Ground-state bootstrap of a soft mode with two components

On the whole of ℝ², with ħ = 1, H = ½(p_x² + p_y²) + V and
  V = 0.5(x² + y²) + (x² + y²)² + 3x²y² − 2x².
Bound the ground energy E₀ on both sides.

Bounds, including derived ones, are rounded outwards (lower ones down, upper ones up). Widths, growth factors and percentages come from the printed numbers, and keep two significant digits.

Expanded, V = x⁴ + 5x²y² + y⁴ − 1.5x² + 0.5y². The ground state is invariant under y → −y and x → −x. The partial derivatives of V are
  V_x = 4x³ + 10xy² − 3x
  V_y = 10x²y + 4y³ + y
Stationarity, ⟨[H, O]⟩ = 0, gives
  O = xp_x: ⟨p_x²⟩ = 4⟨x⁴⟩ + 10⟨x²y²⟩ − 3⟨x²⟩
  O = yp_y: ⟨p_y²⟩ = 10⟨x²y²⟩ + 4⟨y⁴⟩ + ⟨y²⟩
So E₀ = ⟨ε⟩, with ε = 3x⁴ + 15x²y² + 3y⁴ − 3x² + y².

Every state has ⟨O†O⟩ ≥ 0, and the ground state also has ⟨O†[H, O]⟩ ≥ 0, as O cannot lower its energy. For O = ∂_x + W, with a polynomial W, these are ⟨P⟩ ≥ 0 and ⟨N⟩ ≥ 0, where
  P = xV_x + W² − W_x, N = ½V_xx − 2WV_x + 0.5|∇W|², and likewise in the other variables.

From below:
  O = ∂_x + 0.8x: P₁ = 4x⁴ + 10x²y² − 2.36x² − 0.8
  O = ∂_y + 2.1y: P₂ = 10x²y² + 4y⁴ + 5.41y² − 2.1
  ε − 0.5P₁ − 0.5P₂ = x⁴ + 5x²y² + y⁴ − 1.82x² − 1.705y² + 1.45
This equals 0.6 + 3.1x²y² + vᵀGv, where the positive pivots of G's Gaussian elimination show that it is a sum of squares:
  v = (y², x², 1), G = [1, 0.95, −0.8525; 0.95, 1, −0.91; −0.8525, −0.91, 0.85], pivots ≈ 1.0, 0.098, 0.020
Hence E₀ ≥ 0.6.

From above:
  O = ∂_x + 3.1x: N₃ = −24.8x⁴ − 62x²y² + 24.6x² + 5y² + 3.305
  O = ∂_y + 3.6y: N₄ = −72x²y² − 28.8y⁴ + 5x² − 1.2y² + 6.98
  −ε − 0.14N₃ − 0.13N₄ = 0.472x⁴ + 3.04x²y² + 0.744y⁴ − 1.094x² − 1.544y² − 1.3701
This equals −2.2 + 2x²y² + vᵀGv:
  v = (y², x², 1), G = [0.744, 0.52, −0.772; 0.52, 0.472, −0.547; −0.772, −0.547, 0.8299], pivots ≈ 0.74, 0.11, 0.028
Hence E₀ ≤ 2.2.

From below:
  O = ∂_x + 0.474x + 0.676x³ + 1.47xy²: P₅ = 0.456976x⁶ + 1.98744x⁴y² + 2.1609x²y⁴ + 4.640848x⁴ + 11.39356x²y² − 4.803324x² − 1.47y² − 0.474
  O = ∂_x + 0.457x + 0.712x³ + 1.35xy²: N₆ = −5.696x⁶ − 25.04x⁴y² − 27x²y⁴ + 2.897248x⁴ + 5.4886x²y² + 0.91125y⁴ + 9.718152x² + 5.61695y² − 1.3955755
  O = ∂_y + 1.67y + 1.42x²y + 0.511y³: P₇ = 2.0164x⁴y² + 1.45124x²y⁴ + 0.261121y⁶ + 14.7428x²y² + 5.70674y⁴ − 1.42x² + 2.2559y² − 1.67
  O = ∂_y + 1.69y + 1.44x²y + 0.47y³: N₈ = −28.8x⁴y² − 20.92x²y⁴ − 3.76y⁶ + 1.0368x⁴ − 30.5024x²y² − 13.46595y⁴ + 7.4336x² + 5.0029y² + 1.92805
  ε − 0.606P₅ − 0.0487N₆ − 0.62P₇ − 0.0432N₈ = 0.000467744x⁶ + 0.00905136x⁴y² + 0.0093698x²y⁴ + 0.00053698y⁶ + 0.0017603744x⁴ + 0.0053755x²y² − 0.000827635y⁴ − 0.0031911784x² + 0.002491255y² + 1.30731676685
This equals 1.305 + Σ vᵀGv:
  v = (x², 1), G = [0.0017603744, −0.0015955892; −0.0015955892, 0.00231676685], pivots ≈ 0.0018, 8.7×10⁻⁴
  v = (xy², x³), G = [0.0109698, −0.00047432; −0.00047432, 0.000467744], pivots ≈ 0.011, 4.5×10⁻⁴
  v = (y³, x²y, y), G = [0.00053698, −0.0008, −0.0004138175; −0.0008, 0.01, 0.00268775; −0.0004138175, 0.00268775, 0.002491255], pivots ≈ 5.4×10⁻⁴, 0.0088, 0.0017
Hence E₀ ≥ 1.305.

Give weight 1 to x and y and weight 2 to each momentum. Both conditions, for all O up to a total weight, and stationarity, for products of two such O, form a semidefinite program in the moments. Its least and greatest ⟨H⟩ bound E₀, and its duals are checked exactly. The width between the bounds is relative to the zero-point energy, E₀ − min V ≈ 1.89.

constraints | free moments | lower | upper | width | seconds
⟨V⟩ with position moments only | 5 | −0.5626 | none | — | 0.02
weight 2, without ⟨O†[H, O]⟩ ≥ 0 | 5 | 0.64 | none | — | 0.03
weight 2 (8 operators) | 5 | 0.64 | 2.07 | 0.76 | 0.05
weight 3 (16 operators) | 10 | 1.317 | 1.45 | 0.070 | 0.08
weight 4 (30 operators) | 16 | 1.327141 | 1.3300 | 0.0015 | 0.1
weight 5 (50 operators) | 25 | 1.32721763 | 1.3272273 | 5.1×10⁻⁶ | 0.3
weight 6 (80 operators) | 35 | 1.32721792 | 1.32721800 | 4.2×10⁻⁸ | 0.8

Trial states give E₀ ≤ 1.357 (Hartree product) and E₀ ≤ 1.32721794 (44 oscillator states a variable). The bootstrap's upper bound passes the first at weight 4.

With constraints left out at weight 4, each bound's distance from the opposite end of the best interval, [1.32721792, 1.32721794], grows by the factor in brackets:

restriction | lower | upper
momenta appear in no product | 1.308 (×250) | 1.99 (×240)
no O above weight 2 mixes variables | 1.297 (×390) | 1.51 (×66)
⟨O†[H, O]⟩ ≥ 0 only to weight 3, stationarity kept | 1.317 (×130) | 1.45 (×44)
⟨O†O⟩ only to weight 3 | 1.3197 (×98) | 1.377 (×18)
no O of weight 4 acts on x | 1.3208 (×83) | 1.44 (×41)

The same constraints bound other means. The further columns are uncertified.

mean of | certified at weight 4 | a loose optimum at weight 2, without ⟨O†[H, O]⟩ ≥ 0 | Hartree product state
x² | [0.3392, 0.3422] | 0.6598 | 0.33
y² | [0.20261, 0.20347] | 0.23 | 0.20
x²y² | [0.05770, 0.05830] | 0 within 10⁻⁴ | 0.065
x⁴ | [0.3046, 0.3071] | 0.5896 | 0.28
p_x² | [0.7808, 0.7840] | 0.38 | 0.79

The loose optimum has ⟨x⁴⟩/⟨x²⟩² = 1.35, while the true ratio is in [2.601, 2.670]. O = x − 0.09x³ − 0.12xy² has zero mean, ⟨O[H, O]⟩ ≤ 0.3996 and ⟨O²⟩ ≥ 0.2751, so E₁ − E₀ ≤ 1.453 (diagonalization gives 1.438). A Gaussian with variances 0.31 and 0.2 gives E₀ ≤ 1.3816, above the best upper bound by 2.9% of the zero-point energy.